Raising a lower bound with T1 and T2 operators, a few at a time: the out-of-plane π electrons of the singlet [N]N(O)O, with one electron removed

The singlet H₂N₂O₂ (SMILES [N]N(O)O, with its heavy atoms numbered from the left). Bond lengths in Å: N1–N2 1.13. We keep 6 electrons in 4 localized RHF/cc-pVDZ orbitals, and freeze the other 26. Filled in the mean field: 1 = π(N1–N2), 2 = p(O4), 3 = p(O3). Empty: 4 = π*(N1–N2).

Let a_p and b_p remove an up and a down electron from orbital p, and E_pq = a_p†a_q + b_p†b_q. Then H = Σ h_pq E_pq + ½ Σ (pq|rs) (E_pq E_rs − δ_qr E_ps) is defined by these rounded integrals, with h_pq = h_qp and (pq|rs) = (qp|rs) = (rs|pq). Any others are set to zero. That can drop small repulsion integrals. With that and the rounding, this H is only a model of the active space. Energies are in millihartree.
h11 = −2389, h22 = −2414, h33 = −2313, h44 = −1792, h12 = −123, h13 = −75, h14 = 271, h23 = −6, h24 = −28, h34 = −15
(11|11) = 595, (11|22) = 308, (11|33) = 280, (11|44) = 555, (22|22) = 760, (22|33) = 229, (22|44) = 294, (33|33) = 759, (33|44) = 262, (44|44) = 597
(12|12) = 6, (13|13) = 3, (14|14) = 158, (24|24) = 23, (34|34) = 11
(11|12) = −2, (11|13) = −4, (11|14) = −58, (11|23) = 4, (11|24) = −36, (11|34) = −25, (22|12) = 19, (22|13) = 4, (22|14) = −57, (22|23) = −6, (22|24) = 85, (22|34) = −6, (33|12) = 6, (33|13) = 10, (33|14) = −46, (33|23) = −5, (33|24) = −5, (33|34) = 59, (44|12) = −14, (44|13) = −11, (44|14) = 32, (44|23) = 5, (44|24) = −44, (44|34) = −32
(12|13) = 3, (12|14) = −24, (12|24) = 4, (12|34) = 2, (13|14) = −14, (13|24) = 2, (13|34) = 2, (14|23) = 2, (14|24) = −16, (14|34) = −11, (23|24) = −2, (24|34) = 4

Here we take one electron away, and keep the same orbitals and geometry.

E₀ is the lowest energy of this finite-basis H for 5 electrons with total spin 1/2. ⟨H⟩ is linear in the moments γ_pq = ⟨E_pq⟩ and Γ(pq|rs) = ⟨E_pq E_rs⟩ − δ_qr γ_ps, the spin-free one- and two-electron reduced density matrices (RDMs). As H is real, we can take the state to be real, with γ_pq = γ_qp and Γ(pq|rs) = Γ(rs|pq) = Γ(qp|sr). Minimizing ⟨H⟩ over all values of the moments that meet a chosen set of necessary conditions is a semidefinite program, and gives a lower bound (the variational 2-RDM method, or bootstrap).

Our operators are the excitations E_pq, the triplet excitations M_pq = √6 b_p†a_q, the singlet pairs S_pq = b_q a_p + b_p a_q, the triplet pairs T_pq = √6 a_q a_p, the hole pairs S† and T†, and c_p = √2 a_p and c†. The square roots only clear fractions. Averaging a state over all directions of its spin leaves γ and Γ unchanged, so we always do so, for trial states too. Then γ and Γ determine the averages of our operators' products, through ⟨a_p†a_q⟩ = γ_pq/2, ⟨a_p†b_r†b_s a_q⟩ = [2Γ(pq|rs) + Γ(ps|rq)]/6 and ⟨a_p†a_r†a_s a_q⟩ = [Γ(pq|rs) − Γ(ps|rq)]/6, and the same with a and b exchanged.

The N-representability conditions that we impose are:
- Sum rules, two for the number of electrons and one for the total spin: Σ γ_pp = 5, Σ_r Γ(pq|rr) = 4γ_pq and Σ Γ(pq|qp) = −4.
- The square O†O has ⟨O†O⟩ ≥ 0 for every real combination O of the operators in a chosen basis, so that their moment matrix ⟨A†B⟩ is positive semidefinite. It has a block for each type of operator, and the constant 1 counts as type E. Complete blocks give the P (S, T), Q (S†, T†) and G (E, M) conditions.

For a cubic operator O, the three-body terms cancel in the anticommutator {O†, O} = O†O + OO†, which we take as its square. So ⟨{O†, O}⟩ ≥ 0 is one more condition on the same moments (Erdahl). Cubic operators in the basis get blocks of their own, with entries ⟨{A†, B}⟩. The blocks Ec and Ma hold the products E_pq c_r (spin 1/2) and M_pq a_r (spin 3/2), and if complete they give the T2 condition. Sc and Ta hold S_pq c_r (spin 1/2) and T_pq a_r (spin 3/2), and give T1. Not all are independent, as S_pq c_r + S_qr c_p + S_rp c_q = 0. As in the T2′ condition, block Ec can also take linear operators L′ and L″, through ⟨(O + L′)†(O + L′) + (O + L″)(O + L″)†⟩ ≥ 0. We still write this as ⟨{O†, O}⟩, counting L′ and L″ among O's terms and marking them, as in c1′ and c1″.

This H is small enough to diagonalize, so we do that first. To make a trial state, we take the main kets of the exact lowest state, and optimize and round their amplitudes. This trial state, which we don't normalize, gives an upper bound. In its kets, pq creates the singlet pair a_p†b_q† + a_q†b_p†, pp creates a_p†b_p†, and a lone p creates a_p†.
ψ = 500|11 22 3⟩ − 423|22 33 1⟩ + 376|11 33 2⟩ − 63|22 44 3⟩ − 39|33 44 2⟩ + 29|24 33 1⟩ + 27|11 22 4⟩ + 24|11 33 4⟩ + 22|22 34 1⟩ − 13|12 44 3⟩ + 11|11 23 4⟩ + 10|22 33 4⟩ − 9|14 22 3⟩ − 8|11 44 3⟩ + 6|33 44 1⟩ − 5|13 44 2⟩ − 4|14 33 2⟩
Its energy is U ≈ −8399.497, and its correlation energy, counted from the determinant of its most occupied natural orbitals, is 17.0. The orbitals hold 1.67, 1.75, 1.56 and 0.03 electrons, each rounded separately. By the gap we mean U minus the lower bound, and by a gain or loss a rise or fall of the lower bound. We also use E₀ to judge our progress and decide when to stop.

We start with every linear and quadratic operator in the basis. The bound is then −8401.913.

At each step we look for single operators or small groups that would rule out the current minimizer, and shortlist them, mainly by cheap estimates that use ψ. We try each candidate by solving again, and keep the one that raises the bound most per operator. Those that we show or work through are picked afterwards: the winner, and a sample that favours large gains and violations. Choices are made before rounding, and ties or very near ties are broken arbitrarily. Gains, losses and computed bounds follow from the rounded gaps, so a very small gain or loss shows as zero. Moments, matrix entries, weights and other diagnostics are each rounded from unrounded values, so they can disagree in the last digits, or show as zero when small. Numbers are computed in floating point unless they are called proved. Proved bounds are rounded outwards, and the windows between them come from the printed numbers, as do percentages. By the minimizer we mean the optimal moments, taken near their analytic centre if they aren't unique.

The dual solution is a certificate: it writes ⟨H⟩ as the bound plus nonnegative terms, such as weighted squares. A term's slack is its value in ψ, so the slacks add up to the gap and show where the bound, or ψ, falls short. In a tight certificate, an operator's square can therefore have a large weight only if the operator nearly annihilates ψ. A certificate's split into squares isn't unique, so squares that we quote in different places can come from different splits.

Step 1. The gap is 2.416. We try 22 candidates, and show 7.
Terms with most slack, taking at most one from each block: the square of M14 + 0.43 M44 + 0.36 M24 + 0.29 M34 + … with weight 79 has 0.8; the square of S23† + 0.91 S33† − 0.91 S13† − 0.69 S12† + … with weight 13 has 0.42; the square of E14 − 0.75 E24 − 0.26 E23 + 0.19 E33 + … with weight 35 has 0.37.
Gains from some candidates: M21a4 and M42a4 → 0.079; M22a4, M41a4 and M42a4 → 0.228; M42a3 and M42a4 → 0.044; M42a4 → 0.005; S11c4 and S13c4 → 0.057; S11c4, S13c4 and S33c1 → 0.117; S11c4, S33c1 and S34c1 → 0.134.
A larger group can help where its members can't. So when progress is slow, we may also add many of a block's operators at once, and repeatedly drop those that the certificate needs least. Of the groups along the way that are small enough for one step (never over 14) and keep over 15% of the gain that the pruning starts with, we take the one that gains most per operator. Blocks that are hardly violated or lack fewer than four operators are left out. A dash means that the operators added gain too little to be worth pruning, or that pruning left no such group. In block Ec the pruning starts from only 64 of the missing operators.
block | lowest eigenvalue if complete | missing operators | gain from all | group left by pruning | its gain | per operator
Ec | −0.045 | 72 | 2.385 | – | – | –
Ma | −0.021 | 24 | 1.137 | M21a4, M41a4, M42a4, M43a4 | 0.362 | 0.091
Sc | −0.038 | 24 | 1.977 | S11c2, S11c3, S11c4, S13c4, S14c2, S22c3, S24c1, S33c4, S44c1, S44c2, S44c3 | 1.240 | 0.113
Ta | −0.0033 | 4 | 0.041 | – | – | –
We keep S11c2, S11c3, S11c4, S13c4, S14c2, S22c3, S24c1, S33c4, S44c1, S44c2 and S44c3.

If a square averages to −v at the minimizer, forcing it up to zero should raise the bound by about kv²/2, where k is its stiffness. A new operator often gains more than that, since it allows other squares too. One extra solve gives the stiffness of every square: 1/k = gᵀ(∇²Φ)⁻¹g, where g is the gradient of that average with respect to the independent moments, and Φ = −μ Σ log det is the interior-point solver's barrier, summed over the blocks and scalar inequalities, at the central path's point with μ = gap/200.

Step 2. The gap is 1.176. We try 22 candidates, and show 7.
Terms with most slack: the square of S14c2 + 0.28 S33c4 + 0.13 S13c4 − 0.11 S44c2 + … with weight 108 has 0.28; the square of M14 + 0.42 M34 + 0.34 M24 − 0.13 M44 + … with weight 103 has 0.22.
(a) The minimizer has γ11 = 1.673 (1.666 in ψ). For A = S14c3, B = S11c4, C = S13c4 and D = S11c3,
⟨{A†, A}⟩ = 4 − 2γ11 − 2γ33 − 2γ44 + Γ(11|33) + 2Γ(11|44) + 2Γ(14|41) + Γ(33|44) = 0.0119
⟨{A†, B}⟩ = 2γ13 − 2Γ(11|13) + 2Γ(14|43) = 0.0022, ⟨{B†, B}⟩ = 8 − 8γ11 − 4γ44 + 4Γ(11|11) + 4Γ(11|44) = 0.007
⟨{A†, C}⟩ = −2 + γ11 + γ33 + γ44 − Γ(11|33) − Γ(11|44) − Γ(13|31) − Γ(14|41) + Γ(34|43) = −0.0076, ⟨{B†, C}⟩ = −4γ13 + 4Γ(11|13) + 2Γ(13|44) = 0.0016, ⟨{C†, C}⟩ = 4 − 2γ11 − 2γ33 − 2γ44 + 2Γ(11|33) + Γ(11|44) + 2Γ(13|31) + Γ(33|44) = 0.006
⟨{A†, D}⟩ = −4γ14 + 4Γ(11|14) + 2Γ(14|33) = −0.175, ⟨{B†, D}⟩ = −4γ34 + 4Γ(11|34) = 0.094, ⟨{C†, D}⟩ = 2γ14 − 2Γ(11|14) + 2Γ(13|34) = 0.03, ⟨{D†, D}⟩ = 8 − 8γ11 − 4γ33 + 4Γ(11|11) + 4Γ(11|33) = 3.72
So O = A − 0.7B + 0.6C + 0.06D has ⟨{O†, O}⟩ = −0.0094, against 0.0094 in ψ.
Adding S14c3 would give the enlarged matrix the lowest eigenvalue −0.0085, whose eigenvector's square has stiffness 5200, which suggests a gain of 0.19. It gains 0.297.
(b) The minimizer has γ11 = 1.673 (1.666 in ψ). For A = S34c1, B = S11c4 and C = S11c3,
⟨{A†, A}⟩ = 4 − 2γ11 − 2γ33 − 2γ44 + Γ(11|33) + Γ(11|44) + 2Γ(33|44) + 2Γ(34|43) = 0.002
⟨{A†, B}⟩ = 2γ13 − 2Γ(11|13) − 2Γ(13|44) − 2Γ(14|43) = −0.004, ⟨{B†, B}⟩ = 8 − 8γ11 − 4γ44 + 4Γ(11|11) + 4Γ(11|44) = 0.007
⟨{A†, C}⟩ = 2γ14 − 2Γ(11|14) − 2Γ(13|34) − 2Γ(14|33) = 0.14, ⟨{B†, C}⟩ = −4γ34 + 4Γ(11|34) = 0.09, ⟨{C†, C}⟩ = 8 − 8γ11 − 4γ33 + 4Γ(11|11) + 4Γ(11|33) = 3.72
So O = A + 0.6B − 0.05C has ⟨{O†, O}⟩ = −0.010, against 0.012 in ψ.
Adding S34c1 would give eigenvalue −0.014 and stiffness 2100, so we expect 0.21. It gains 0.297.
Gains from other candidates: M22a4, M41a4 and M42a4 → 0.055; S22c1 → 0.067; S23c4 → 0.077; S24c3 → 0.022; S33c1 → 0.097.
We keep S14c3, which takes three electrons from π(N1–N2), p(O3) and π*(N1–N2). To see why S14c3 and S11c3 go together, note that S14c3|22 34 1⟩ = −0.5 S11c3|11 22 3⟩ and S14c3|14 22 3⟩ = S11c3|11 22 3⟩. In ψ, |22 34 1⟩, |14 22 3⟩ and |11 22 3⟩ have amplitudes 22, −9 and 500, so they cancel in S14c3 + 0.04 S11c3. Its square averages to 0.0053 in ψ, against 0.013 for S14c3 alone. The new certificate has S14c3 in the square of S14c3 − 0.92 S14c2 + 0.29 S13c4 − 0.23 S11c4 − 0.11 S33c4 + 0.05 S11c3 + …, with weight 57, and its cross terms with S14c3 supply −78 of the coefficient −150 of γ13 in ⟨H⟩.

Step 3. The gap is 0.879. We try 17 candidates, and show 6.
Terms with most slack: the square of S11c4 − 0.86 S13c4 − 0.81 S44c1 + 0.81 S24c1 + … with weight 20 has 0.20; the square of M14 + 0.39 M34 + 0.33 M24 − 0.14 M22 + … with weight 100 has 0.19; the square of S14† − 0.92 S23† − 0.69 S22† − 0.69 S11† + … with weight 35 has 0.08.
The minimizer has Γ(12|44) = 0.0013 (0.0031 in ψ; coefficient −28 in ⟨H⟩, counting every term with this moment) and Γ(14|14) = −0.166 (−0.159 in ψ; coefficient 158 in ⟨H⟩). For A = S44c2, B = S44c1, C = S11c2 and D = S22c1,
⟨{A†, A}⟩ = 8 − 4γ22 − 8γ44 + 4Γ(22|44) + 4Γ(44|44) = 1.06867
⟨{A†, B}⟩ = −4γ12 + 4Γ(12|44) = −1.09738, ⟨{B†, B}⟩ = 8 − 4γ11 − 8γ44 + 4Γ(11|44) + 4Γ(44|44) = 1.24074
⟨{A†, C}⟩ = 4Γ(14|14) = −0.6626, ⟨{B†, C}⟩ = −4Γ(14|24) = 0.0411, ⟨{C†, C}⟩ = 8 − 8γ11 − 4γ22 + 4Γ(11|11) + 4Γ(11|22) = 4.422
⟨{A†, D}⟩ = −4Γ(14|24) = 0.0411, ⟨{B†, D}⟩ = 4Γ(24|24) = −0.1112, ⟨{C†, D}⟩ = 4γ12 − 4Γ(11|12) − 4Γ(12|22) = −1.106, ⟨{D†, D}⟩ = 8 − 4γ11 − 8γ22 + 4Γ(11|22) + 4Γ(22|22) = 4.66
So O = A + 0.88B + 0.15C + 0.05D has ⟨{O†, O}⟩ = −0.00094, against 0.0017 in ψ.
Adding S22c1 would give eigenvalue −0.0044 and stiffness 6100, so we expect 0.059. It gains 0.096.
Other candidates:
add | lowest eigenvector of the enlarged matrix | eigenvalue −v | eigenvector's square in ψ | k | kv²/2 | gain
S12c3 | 0.6 S44c3 − 0.5 S44c2 − 0.4 S11c4 − 0.05 S12c3 + … | −0.0035 | 0.0025 | 5600 | 0.034 | 0.089
S23c1 | 0.6 S11c4 + 0.5 S24c1 − 0.5 S13c4 − 0.06 S23c1 + … | −0.0048 | 0.0018 | 11000 | 0.13 | 0.175
S23c4 | 0.6 S11c4 + 0.5 S23c4 + 0.4 S33c4 − 0.3 S44c3 + … | −0.0055 | 0.0048 | 5400 | 0.082 | 0.081
S33c2 | 0.7 S44c2 − 0.5 S44c3 + 0.4 S14c2 − 0.03 S33c2 + … | −0.0027 | 0.0013 | 4300 | 0.016 | 0.049
S34c2 | 0.6 S11c4 − 0.5 S44c1 + 0.4 S24c1 − 0.2 S34c2 + … | −0.00041 | 0.0042 | 49000 | 0.004 | 0.010
We keep S23c1, which takes three electrons from π(N1–N2), p(O4) and p(O3).

Step 4. The gap is 0.704. We try 18 candidates, and show 8.
The minimizer has Γ(12|44) = 0.0011 (0.0031 in ψ; coefficient −28 in ⟨H⟩) and Γ(22|44) = 0.0420 (0.0453 in ψ). For A = S44c2, B = S44c1, C = S11c2 and D = S22c1,
⟨{A†, A}⟩ = 8 − 4γ22 − 8γ44 + 4Γ(22|44) + 4Γ(44|44) = 1.0568
⟨{A†, B}⟩ = −4γ12 + 4Γ(12|44) = −1.08939, ⟨{B†, B}⟩ = 8 − 4γ11 − 8γ44 + 4Γ(11|44) + 4Γ(44|44) = 1.2354
⟨{A†, C}⟩ = 4Γ(14|14) = −0.6611, ⟨{B†, C}⟩ = −4Γ(14|24) = 0.0388, ⟨{C†, C}⟩ = 8 − 8γ11 − 4γ22 + 4Γ(11|11) + 4Γ(11|22) = 4.444
⟨{A†, D}⟩ = −4Γ(14|24) = 0.039, ⟨{B†, D}⟩ = 4Γ(24|24) = −0.112, ⟨{C†, D}⟩ = 4γ12 − 4Γ(11|12) − 4Γ(12|22) = −1.10, ⟨{D†, D}⟩ = 8 − 4γ11 − 8γ22 + 4Γ(11|22) + 4Γ(22|22) = 4.68
So O = A + 0.9B + 0.15C + 0.05D has ⟨{O†, O}⟩ = −0.0023, against 0.0023 in ψ.
Adding S22c1 would give eigenvalue −0.0034 and stiffness 8500, so we expect 0.049. It gains 0.059.
Other candidates:
add | eigenvector | −v | in ψ | k | kv²/2 | gain
M23a4, M42a4, M43a4 | 0.9 M42a4 + 0.5 M43a4 − 0.03 M23a4 | −0.00047 | 0.0089 | 5300 | 0.001 | 0.001
S12c3 | 0.6 S44c3 − 0.5 S44c2 − 0.4 S14c2 − 0.06 S12c3 + … | −0.0025 | 0.0020 | 4000 | 0.013 | 0.038
S22c4 | 0.7 S44c2 + 0.4 S44c1 − 0.3 S14c3 − 0.2 S22c4 + … | −0.0010 | 0.0024 | 17000 | 0.009 | 0.018
S23c4 | 0.7 S11c4 + 0.5 S23c4 + 0.3 S33c4 − 0.3 S44c3 + … | −0.0043 | 0.0049 | 6100 | 0.056 | 0.060
S24c3 | 0.7 S11c4 − 0.4 S44c1 − 0.4 S44c3 − 0.2 S24c3 + … | −0.0010 | 0.0040 | 16000 | 0.008 | 0.032
S33c2 | 0.7 S44c2 − 0.5 S44c3 + 0.4 S14c2 − 0.04 S33c2 + … | −0.0030 | 0.0013 | 6200 | 0.028 | 0.073
S34c2 | 0.5 S11c4 + 0.5 S44c2 − 0.4 S44c3 − 0.2 S34c2 + … | −0.00046 | 0.0041 | 21000 | 0.002 | 0.007
We keep S33c2, which takes three electrons from p(O4) and p(O3).

Step 5. The gap is 0.631. We try 15 candidates, and show 7.
Slack in each block or other part of the certificate, leaving out any that rounds to zero: E 0.04, M 0.14, S 0.06, S† 0.10, T† 0.02, Sc 0.27.
Terms with most slack: the square of S14c2 + 0.64 S24c1 + 0.61 S11c4 − 0.51 S44c1 + … with weight 37 has 0.14; the square of M14 + 0.38 M34 + 0.37 M24 − 0.12 M41 + … with weight 82 has 0.14.
The minimizer has Γ(22|44) = 0.042 (0.045 in ψ) and Γ(12|44) = 0.0012 (0.0031 in ψ; coefficient −28 in ⟨H⟩). For A = S44c2, B = S44c1, C = S11c2 and D = S22c1,
⟨{A†, A}⟩ = 8 − 4γ22 − 8γ44 + 4Γ(22|44) + 4Γ(44|44) = 1.05810
⟨{A†, B}⟩ = −4γ12 + 4Γ(12|44) = −1.09108, ⟨{B†, B}⟩ = 8 − 4γ11 − 8γ44 + 4Γ(11|44) + 4Γ(44|44) = 1.2378
⟨{A†, C}⟩ = 4Γ(14|14) = −0.6587, ⟨{B†, C}⟩ = −4Γ(14|24) = 0.0402, ⟨{C†, C}⟩ = 8 − 8γ11 − 4γ22 + 4Γ(11|11) + 4Γ(11|22) = 4.435
⟨{A†, D}⟩ = −4Γ(14|24) = 0.0402, ⟨{B†, D}⟩ = 4Γ(24|24) = −0.109, ⟨{C†, D}⟩ = 4γ12 − 4Γ(11|12) − 4Γ(12|22) = −1.099, ⟨{D†, D}⟩ = 8 − 4γ11 − 8γ22 + 4Γ(11|22) + 4Γ(22|22) = 4.67
So O = A + 0.88B + 0.15C + 0.05D has ⟨{O†, O}⟩ = −0.0012, against 0.0017 in ψ.
Adding S22c1 would give eigenvalue −0.0030 and stiffness 6600, so we expect 0.030. It gains 0.032.
Other candidates:
add | eigenvector | −v | in ψ | k | kv²/2 | gain
S12c3 | 0.7 S24c1 + 0.5 S44c1 + 0.3 S44c2 − 0.09 S12c3 + … | −0.0019 | 0.0022 | 5200 | 0.009 | 0.013
S12c3, S22c1, S34c2 | 0.7 S44c2 − 0.3 S34c2 + 0.3 S44c1 + 0.3 S12c3 + … | −0.0064 | 0.0019 | 4200 | 0.086 | 0.127
S13c2 | 0.7 S24c1 + 0.5 S44c1 + 0.3 S44c2 + 0.09 S13c2 + … | −0.0020 | 0.0022 | 5100 | 0.010 | 0.013
S13c2, S22c1, S34c2 | 0.7 S44c2 − 0.3 S34c2 + 0.3 S44c1 − 0.3 S13c2 + … | −0.0068 | 0.0019 | 3400 | 0.079 | 0.127
S23c4 | 0.7 S11c4 + 0.5 S23c4 − 0.3 S44c3 + 0.3 S33c4 + … | −0.0039 | 0.0050 | 6100 | 0.046 | 0.049
S34c2 | 0.6 S44c2 + 0.5 S11c4 − 0.5 S44c3 − 0.3 S34c2 + … | −0.0018 | 0.0038 | 8400 | 0.014 | 0.026
We keep S23c4, which takes three electrons from p(O4), p(O3) and π*(N1–N2). The new certificate has S23c4 in the square of S11c4 − 0.63 S14c2 + 0.61 S23c4 + 0.1 S24c1 + …, with weight 11, and its cross terms with S23c4 supply 7.2 of the coefficient 8 of Γ(13|22) in ⟨H⟩.

Step 6. The gap is 0.582. We try 12 candidates, and show 8.
add | eigenvector | −v | in ψ | k | kv²/2 | gain
S12c3 | 0.6 S13c4 − 0.5 S24c1 + 0.3 S14c3 + 0.06 S12c3 + … | −0.00037 | 0.00087 | 14000 | 0.001 | 0.003
S13c2, S22c1 | 0.8 S44c2 + 0.4 S44c1 − 0.3 S13c2 − 0.2 S44c3 + … | −0.0044 | 0.0018 | 3600 | 0.035 | 0.060
S13c2, S22c1, S24c3 | 0.7 S44c2 + 0.3 S24c3 + 0.3 S44c1 − 0.3 S13c2 + … | −0.0066 | 0.00094 | 3900 | 0.085 | 0.116
S13c2, S22c1, S34c2 | 0.7 S44c2 − 0.3 S34c2 − 0.3 S13c2 + 0.3 S44c1 + … | −0.0069 | 0.0014 | 3600 | 0.086 | 0.116
S22c1 | 0.7 S44c2 + 0.5 S44c1 + 0.4 S24c1 + 0.04 S22c1 + … | −0.0017 | 0.0015 | 7300 | 0.011 | 0.014
S22c4 | 0.6 S24c1 + 0.5 S14c2 − 0.4 S13c4 + 0.1 S22c4 + … | −0.00051 | 0.0014 | 46000 | 0.006 | 0.016
S24c3 | 0.7 S44c2 − 0.3 S44c3 − 0.3 S14c3 + 0.3 S24c3 + … | −0.0010 | 0.0016 | 17000 | 0.009 | 0.017
S34c2 | 0.7 S44c2 − 0.4 S44c3 − 0.3 S34c2 − 0.3 S14c3 + … | −0.0011 | 0.0020 | 14000 | 0.008 | 0.017
We keep S13c2, S22c1 and S24c3.

Step 7. The gap is 0.466. We try 2 candidates.
Terms with most slack: the square of M14 + 0.41 M34 + 0.38 M24 − 0.12 M41 + … with weight 104 has 0.13; the square of S11c4 − 0.67 S13c4 − 0.57 S14c3 + 0.56 S24c1 + … with weight 28 has 0.11; the square of S22† − 0.53 S14† + 0.49 S33† − 0.48 S23† + … with weight 83 has 0.031.
Gains from some candidates: S22c4 → 0.018; S33c1 → 0.009.
We again add many operators at once and prune them. In block Ec the pruning starts from only 64 of the missing operators.
block | lowest eigenvalue if complete | missing operators | gain from all | group left by pruning | its gain | per operator
Ec | −0.0091 | 72 | 0.435 | E11c1, E13c1, E13c3, E14c1, E22c2, E31c1, E31c2, E32c1, E33c2, E41c1, E41c2, E42c1, E42c2, c4′ | 0.161 | 0.012
Ma | −0.0022 | 24 | 0.028 | – | – | –
Sc | −0.0015 | 6 | 0.027 | – | – | –
We keep S22c4, which takes three electrons from p(O4) and π*(N1–N2).

Step 8. The gap is 0.448. We try 2 candidates, and show 1.
Gains from some candidates: S33c1 → 0.009.
We again add many operators at once and prune them. In block Ec the pruning starts from only 64 of the missing operators.
block | lowest eigenvalue if complete | missing operators | gain from all | group left by pruning | its gain | per operator
Ec | −0.0090 | 72 | 0.417 | E11c1, E12c3, E13c1, E13c3, E14c1, E22c2, E31c2, E32c1, E33c2, E41c1, E41c2, E42c1, E42c2, c4′ | 0.164 | 0.012
Ma | −0.0022 | 24 | 0.035 | M13a4, M21a4, M22a3, M23a4, M31a3, M31a4, M32a3, M32a4, M33a4, M41a4, M42a3, M42a4, M43a4 | 0.018 | 0.0014
Sc | −0.00051 | 5 | 0.009 | – | – | –
We keep E11c1, E12c3, E13c1, E13c3, E14c1, E22c2, E31c2, E32c1, E33c2, E41c1, E41c2, E42c1, E42c2 and c4′.

Step 9. The gap is 0.284. We try 50 candidates, and show 6.
Terms with most slack: the square of c4′ + 0.13 E41c1 − 0.12 E13c3 + 0.06 E11c1 + … with weight 141 has 0.08; the square of S11c4 + 0.73 S24c1 − 0.69 S44c1 − 0.65 S13c4 + … with weight 21 has 0.06; the square of M14 + 0.55 M24 + 0.43 M34 − 0.12 M41 + … with weight 63 has 0.05.
add | eigenvector | −v | in ψ | k | kv²/2 | gain
E21c1 | c4′ + 0.1 E41c1 − 0.1 E13c3 + 0.03 E21c1 + … | −0.00020 | 0.00040 | 1300000 | 0.026 | 0.026
E31c3 | c4′ − 0.1 E13c3 + 0.1 E41c1 − 0.025 E31c3 + … | −0.00024 | 0.00038 | 1000000 | 0.029 | 0.031
E34c2 | c4′ + 0.1 E41c1 − 0.1 E13c3 − 0.006 E34c2 + … | −0.000017 | 0.00053 | 16000000 | 0.002 | 0.003
E42c3 | c4′ + 0.1 E41c1 − 0.1 E13c3 − 0.005 E42c3 + … | −0.000060 | 0.00054 | 8100000 | 0.015 | 0.009
c2′ | c4′ + 0.1 E41c1 − 0.1 E13c3 − 0.008 c2′ + … | −0.000017 | 0.00053 | 9100000 | 0.001 | 0.003
S33c1 | 0.6 S44c2 + 0.3 S24c3 − 0.3 S44c3 − 0.1 S33c1 + … | −0.00054 | 0.00053 | 24000 | 0.003 | 0.010
We keep E31c3, which takes two electrons from π(N1–N2) and p(O3) and puts one into p(O3).

Step 10. The gap is 0.253. We try 44 candidates, and show 9.
add | eigenvector | −v | in ψ | k | kv²/2 | gain
E12c4, E14c2 | c4′ − 0.1 E13c3 + 0.1 E41c1 − 0.07 E13c1 + … | −0.000056 | 0.00034 | 14000000 | 0.022 | 0.009
E13c4 | c4′ − 0.1 E13c3 + 0.1 E41c1 + 0.004 E13c4 + … | −0.000016 | 0.00036 | 22000000 | 0.003 | 0.003
E23c3 | c4′ + 0.1 E41c1 − 0.1 E13c3 + 0.05 E23c3 + … | −0.000053 | 0.00034 | 8500000 | 0.012 | 0.008
E34c2 | c4′ − 0.1 E13c3 + 0.1 E41c1 − 0.006 E34c2 + … | −0.000015 | 0.00036 | 22000000 | 0.002 | 0.003
E42c3 | c4′ − 0.1 E13c3 + 0.1 E41c1 − 0.005 E42c3 + … | −0.000060 | 0.00038 | 9300000 | 0.017 | 0.010
E42c4 | c4′ − 0.1 E13c3 + 0.1 E41c1 − 0.03 E42c4 + … | −0.000033 | 0.00037 | 12000000 | 0.007 | 0.005
E43c3 | c4′ − 0.1 E13c3 + 0.1 E41c1 + 0.012 E43c3 + … | −0.00015 | 0.00040 | 1700000 | 0.019 | 0.020
E44c4 | c4′ − 0.1 E13c3 + 0.1 E41c1 − 0.05 E44c4 + … | −0.000027 | 0.00038 | 9100000 | 0.003 | 0.004
S33c1 | 0.5 S44c2 − 0.4 S44c3 − 0.4 S13c2 − 0.1 S33c1 + … | −0.00061 | 0.00032 | 17000 | 0.003 | 0.008
We keep E43c3, which takes two electrons from p(O3) and puts one into π*(N1–N2).

Step 11. The gap is 0.233. We try 40 candidates, and show 8.
add | eigenvector | −v | in ψ | k | kv²/2 | gain
E12c4, E14c3, E43c4 | c4′ − 0.1 E13c3 + 0.1 E41c1 − 0.07 E13c1 + … | −0.00015 | 0.00030 | 4300000 | 0.048 | 0.026
E12c4, E43c4 | c4′ − 0.1 E13c3 + 0.1 E41c1 − 0.07 E13c1 + … | −0.000084 | 0.00034 | 7600000 | 0.027 | 0.015
E13c4, E22c4, E31c4, E33c4, c4″ | 0.7 c4′ − 0.6 c4″ + 0.2 E33c4 − 0.2 E13c3 + … | −0.00051 | 0.00071 | 190000 | 0.025 | 0.045
E34c1 | c4′ − 0.1 E13c3 + 0.1 E41c1 + 0.005 E34c1 + … | −0.000015 | 0.00035 | 27000000 | 0.003 | 0.003
E41c4 | c4′ − 0.1 E13c3 + 0.1 E41c1 + 0.03 E41c4 + … | −0.000029 | 0.00034 | 23000000 | 0.010 | 0.005
E42c3 | c4′ − 0.1 E13c3 + 0.1 E41c1 − 0.004 E42c3 + … | −0.000030 | 0.00037 | 16000000 | 0.007 | 0.005
E44c4 | c4′ − 0.1 E13c3 + 0.1 E41c1 − 0.05 E44c4 + … | −0.000021 | 0.00037 | 12000000 | 0.003 | 0.003
S33c1 | 0.5 S44c2 − 0.4 S44c3 − 0.3 S13c2 − 0.1 S33c1 + … | −0.00061 | 0.00027 | 19000 | 0.004 | 0.007
We keep E13c4, E22c4, E31c4, E33c4 and c4″.

Step 12. The gap is 0.188. We try 42 candidates, and show 9.
add | eigenvector | −v | in ψ | k | kv²/2 | gain
E13c2 | 0.8 c4′ − 0.4 c4″ − 0.2 E13c3 − 0.023 E13c2 + … | −0.000058 | 0.00047 | 3700000 | 0.006 | 0.007
E21c1 | 0.9 c4′ − 0.4 c4″ − 0.2 E13c3 + 0.015 E21c1 + … | −0.000012 | 0.00049 | 9200000 | 0.001 | 0.001
E21c3 | 0.9 c4′ − 0.4 c4″ − 0.2 E13c3 + 0.023 E21c3 + … | −0.000033 | 0.00049 | 6000000 | 0.003 | 0.004
E22c3, E33c3 | 0.9 c4′ − 0.4 c4″ + 0.2 E41c1 + 0.1 E33c4 + … | −0.000092 | 0.00046 | 4800000 | 0.020 | 0.012
E23c3 | 0.8 c4′ − 0.4 c4″ + 0.2 E41c1 + 0.08 E23c3 + … | −0.00010 | 0.00045 | 5200000 | 0.026 | 0.014
E31c1 | 0.9 c4′ − 0.4 c4″ − 0.2 E13c3 + 0.013 E31c1 + … | −0.000017 | 0.00049 | 6800000 | 0.001 | 0.002
E32c2 | 0.9 c4′ − 0.4 c4″ − 0.2 E13c3 + 0.015 E32c2 + … | −0.000012 | 0.00051 | 9300000 | 0.001 | 0.001
E43c4 | 0.9 c4′ − 0.3 c4″ − 0.2 E13c3 + 0.04 E43c4 + … | −0.000051 | 0.00047 | 6200000 | 0.008 | 0.007
S33c1 | 0.5 S44c2 − 0.5 S14c3 − 0.4 S44c3 − 0.1 S33c1 + … | −0.00054 | 0.00014 | 22000 | 0.003 | 0.006
We keep E23c3, which takes two electrons from p(O3) and puts one into p(O4).

Step 13. The gap is 0.174. We try 41 candidates, and show 6.
Slack by part: E 0.006, M 0.034, S 0.007, S† 0.021, T† 0.004, Ec 0.067, Sc 0.035.
add | eigenvector | −v | in ψ | k | kv²/2 | gain
E21c1 | 0.8 c4′ − 0.4 c4″ + 0.2 E41c1 + 0.013 E21c1 + … | −0.0000091 | 0.00043 | 11000000 | <0.001 | 0.001
E32c2 | 0.8 c4′ − 0.4 c4″ + 0.2 E33c4 + 0.021 E32c2 + … | −0.000022 | 0.00043 | 6500000 | 0.002 | 0.002
E41c4 | 0.8 c4′ − 0.4 c4″ + 0.2 E33c4 + 0.05 E41c4 + … | −0.000063 | 0.00041 | 12000000 | 0.024 | 0.009
E43c2 | 0.9 c4′ − 0.4 c4″ + 0.1 E41c1 − 0.003 E43c2 + … | −0.000020 | 0.00041 | 14000000 | 0.003 | 0.003
c2′ | 0.8 c4′ − 0.4 c4″ + 0.2 E33c4 − 0.007 c2′ + … | −0.000011 | 0.00044 | 9600000 | 0.001 | 0.001
S33c1 | 0.5 S14c3 − 0.4 S44c2 + 0.4 S44c3 + 0.1 S33c1 + … | −0.00056 | 0.00013 | 23000 | 0.004 | 0.005
We keep E41c4, which takes two electrons from π(N1–N2) and π*(N1–N2) and puts one into π*(N1–N2).

With 42 operators added, the bound is −8399.662 and the gap is 0.165. We stop here to keep the program small.

To judge what completing one block would gain, we can add up kv²/2 over the negative eigenvectors that it would have at the last minimizer:
block | lowest eigenvalue | Σ kv²/2 | gain
Ec | −0.0019 | 0.12 | 0.134
Ma | −0.0010 | 0.012 | 0.017
Sc | −0.00081 | 0.005 | 0.006
Ta | 0.0073 | 0 | 0.000
Completing every cubic block would leave a gap of 0.030.

Call an orbital full if it holds over 1.5 electrons in ψ, empty if under 0.5, and otherwise half-full. This is what the bound loses when a whole class of operators is taken out of the basis, leaving aside the constant and any linear operators:
block | takes electrons from | puts them into | operators | loss
Ec | full, full | full | 10 | 0.283
Ec | empty, full | full | 5 | 0.080
Ec | full, full | empty | 5 | 0.283
Ec | empty, full | empty | 1 | 0.009
Sc | full, full, full | – | 7 | 0.729
Sc | empty, full, full | – | 9 | 0.431
Sc | empty, empty, full | – | 3 | 0.419

The sum-of-squares certificate for the conditions that we chose, rounded to rational numbers and verified in exact arithmetic, proves E₀ ≥ −8399.662. These are some of its main squares:
weight | operator | slack
54 | S14† − 0.7 S11† + 0.59 S24† − 0.43 S12† + … | 0.006
108 | c4′ − 0.51 c4″ + 0.19 E33c4 + 0.18 E41c1 + … | 0.062
56 | S14c2 − 0.39 S14c3 + 0.12 S23c4 + 0.1 S22c4 + … | 0.006
19 | S44c1 + 0.68 S44c2 − 0.54 S11c4 − 0.39 S24c1 + … | 0.018
3.8 | S13c4 − 0.79 S44c2 − 0.76 S11c4 + 0.67 S14c3 + … | 0.007
1.3 | S44c2 − 0.9 S14c3 − 0.71 S44c3 + 0.3 S24c3 + … | 0.001
The operator S14† + 1.2 S24† puts an electron into the combination of orbitals φ1 + 1.2φ2 (where φ_p is orbital p), which already holds 1.98 electrons. So its square averages to only 0.019 in ψ, against 0.31 for S14† alone.

With the trial state, we have proved −8399.662 ≤ E₀ ≤ −8399.496, a window of 0.166, or 1.0% of ψ's correlation energy. Our earlier diagonalization gave E₀ ≈ −8399.525, so the lower bound is off by 0.137 and the upper by 0.029.